Two-sided bounds for a Dirac particle in the soft-core Coulomb potential

In the continuum in three dimensions (ħ = c = 1, unit mass), the radial Dirac equations are G′ + κG/r = (1 + E − V)F and F′ − κF/r = (1 − E + V)G, with V = −0.4/√(r² + 1). Bound the lowest level above −1 for κ = −1 (1s1/2), κ = −2 (2p3/2) and κ = 1 (2p1/2). Errors are relative to the binding energy 1 − E.

Bounds are rounded outwards (lower ones down, upper ones up). Errors come from the printed numbers.

Eliminating F shows that Q = ∫[(G′ + κG/r)²/(1 + E − V) + (1 − E + V)G²] dr vanishes on an eigenfunction. Its denominator is positive for E > −1, as V ≤ 0. Completing the square with any guess y(r) for −F/G gives Q ≥ ∫(1 + y²)(L − E)G² dr, where L = V + (1 − y² + y′ − 2κy/r)/(1 + y²). So E ≥ inf L. Since Q falls as E rises, any G with Q < 0 at a trial energy under 1 puts a level below it (Talman's minimax). Averages are taken in G². From a simple start, and with coefficients from convex optimization, each step adds the term that does best and can be rounded and proved in interval arithmetic, with near ties going to the shorter formula. A few of the others, picked by rank, are compared with it, using unrounded and uncertified optima. The tables give L at a few radii, the lower bound's error, and the time to round and prove it. Errors are measured from the middle of a validated node count's interval.

Take κ = −1 (1s1/2). As V ≥ −0.4/r, E ≥ √(1 − 0.4²) ≥ 0.9165 (35%).
1. With y = 0.17, L = V + (0.9711 + 0.34/r)/1.0289 ≥ 0.9272, tightest at r ≈ 2.7.
2. Adding r/(0.25 + r²) removes 90% of the error. That gain would be 76% as large with 1/(0.5 + r) and 29% with r/(5 + r). With y = 0.18 − 0.102r/(0.25 + r²), y′ + 2y/r = 0.36/r − 0.408(3 + 4r²)/(1 + 4r²)² and L ≥ 0.9372, tightest at r ≈ 2.5 and ∞.
3. Adding r/(25 + r²) removes 40% of the error. That gain would be 97% as large with r e^(−0.2r) and 31% with r/(0.2 + r). With y = 0.174 − 0.0977r/(0.25 + r²) + 0.056r/(25 + r²), y′ + 2y/r = 0.348/r − 0.3908(3 + 4r²)/(1 + 4r²)² + 0.056(75 + r²)/(25 + r²)² and L ≥ 0.93766, tightest at r ≈ 4.6.
4. Adding e^(−5r) removes 58% of the error. That gain would be 71% as large with r/(0.5 + r) and 22% with r/(20 + r). With y = 0.177 − 0.1057r/(0.25 + r²) + 0.036r/(25 + r²) − 0.177e^(−5r), y′ + 2y/r = 0.354/r − 0.4228(3 + 4r²)/(1 + 4r²)² + 0.036(75 + r²)/(25 + r²)² + 0.177(5 − 2/r)e^(−5r) and L ≥ 0.93806, tightest at r ≈ 2.3 and 6.3.
A node count gives 0.93834434 < E < 0.93834435.
step | L(0.8) | L(2.2) | L(4.3) | L(7.3) | L(10) | error | time
1 | 1.0445 | 0.9285 | 0.9301 | 0.9348 | 0.9371 | 18% | 20 ms
2 | 0.9411 | 0.9373 | 0.9378 | 0.9381 | 0.9381 | 1.9% | 0.2 s
3 | 0.94023 | 0.93776 | 0.93767 | 0.93788 | 0.93833 | 1.1% | 0.2 s
4 | 0.94253 | 0.93807 | 0.93814 | 0.93810 | 0.93822 | 0.46% | 0.4 s
G = r e^(−0.3r) has ⟨V⟩ ≈ −0.1051487 and ⟨0.3²/(1.93893 − V)⟩ ≈ 0.0440695, whose sum is below −0.06107, so E ≤ 0.93893 (0.95%). G = r e^(−0.337√(r² + 2.25)) has ⟨V⟩ ≈ −0.107980624 and ⟨(0.337r/√(2.25 + r²))²/(1.9383498 − V)⟩ ≈ 0.046330404, whose sum is below −0.0616502, so E ≤ 0.9383498 (0.0088%). The Schrödinger equation gives about 0.939060, rest mass included, which these bounds exclude even without the node count.

Take κ = −2 (2p3/2). As V ≥ −0.4/r, E ≥ √(1 − (0.4/2)²) ≥ 0.97979 (2.5%).
1. With y = 0.099, L = V + (0.990199 + 0.396/r)/1.009801 ≥ 0.97998, tightest at r ≈ 8.7.
2. Adding r/√(4 + r²) removes 82% of the error. That gain would be 77% as large with e^(−0.2r). With y = 0.039 + 0.06r/√(4 + r²), y′ + 4y/r = 0.156/r + 0.24(5 + r²)/(4 + r²)^(3/2) and L ≥ 0.980223, tightest at r ≈ 9.9.
3. Adding r/(25 + r²) removes 88% of the error. That gain would be 98% as large with r/(0.5 + r). With y = 0.0405 + 0.05929r/√(4 + r²) − 0.0104r/(25 + r²), y′ + 4y/r = 0.162/r + 0.23716(5 + r²)/(4 + r²)^(3/2) − 0.0104(125 + 3r²)/(25 + r²)² and L ≥ 0.9802698, tightest at r ≈ 8.4 and 25.
A node count gives 0.980276428 < E < 0.980276429.
step | L(3) | L(7.1) | L(12) | L(18) | L(30) | error | time
1 | 0.98482 | 0.98003 | 0.98005 | 0.98019 | 0.98033 | 1.5% | 20 ms
2 | 0.980532 | 0.980259 | 0.980233 | 0.980290 | 0.980377 | 0.27% | 0.1 s
3 | 0.9803214 | 0.9802712 | 0.9802708 | 0.9802703 | 0.9802700 | 0.034% | 0.3 s
G = r² e^(−0.2r) has ⟨V⟩ ≈ −0.039522928 and ⟨0.2²/(1.9802832 − V)⟩ ≈ 0.019806080, whose sum is below −0.0197168, so E ≤ 0.9802832 (0.034%). G = r² e^(−0.199√(r² + 1.44)) has ⟨V⟩ ≈ −0.0390006970 and ⟨(0.199r/√(1.44 + r²))²/(1.9802766 − V)⟩ ≈ 0.0192772617, whose sum is below −0.0197234, so E ≤ 0.9802766 (0.00087%).

Take κ = 1 (2p1/2).
1. With y = −1.26/r + 0.09, y′ − 2y/r = 3.78/r² − 0.18/r and L ≥ 0.9773, tightest at r ≈ 9.9.
2. Adding 1/(0.5 + r) removes 98% of the error. That gain would be 96% as large with r/(4 + r²). With y = −0.88/r + 0.1013 − 0.6277/(0.5 + r), y′ − 2y/r = 2.64/r² − 0.2026/r + 2.5108(1 + 3r)/(r(1 + 2r)²) and L ≥ 0.979621, tightest at r ≈ 13.
3. Adding r/√(4 + r²) removes 84% of the error. That gain would be 92% as large with r/(0.25 + r²). With y = −1.06/r + 0.145 − 0.44999/(0.5 + r) − 0.043682r/√(4 + r²), y′ − 2y/r = 3.18/r² − 0.29/r + 1.79996(1 + 3r)/(r(1 + 2r)²) + 0.087364(2 + r²)/(4 + r²)^(3/2) and L ≥ 0.9796507, tightest at r ≈ 5.6 and 12.
A node count gives 0.979656556 < E < 0.979656557.
step | L(3) | L(6.7) | L(11) | L(18) | L(30) | error | time
1 | 1.0017 | 0.9787 | 0.9774 | 0.9787 | 0.9803 | 12% | 90 ms
2 | 0.979634 | 0.979642 | 0.979623 | 0.979625 | 0.979638 | 0.17% | 0.3 s
3 | 0.9797028 | 0.9796513 | 0.9796508 | 0.9796519 | 0.9796567 | 0.029% | 0.3 s
G = r² e^(−0.21r) has ⟨V⟩ ≈ −0.04145183 and ⟨(3/r − 0.21)²/(1.979669 − V)⟩ ≈ 0.02112028, whose sum is below −0.020331, so E ≤ 0.979669 (0.061%). G = r^1.97 e^(−0.202r) has ⟨V⟩ ≈ −0.0404952843 and ⟨(2.97/r − 0.202)²/(1.9796574 − V)⟩ ≈ 0.0201526317, whose sum is below −0.0203426, so E ≤ 0.9796574 (0.0041%).

Without the node counts, the best bounds above put E(−2) − E(−1) between 0.04192 and 0.04222, and E(1) − E(−2) between −0.000626 and −0.000612, which fixes the sign of this spin–orbit splitting.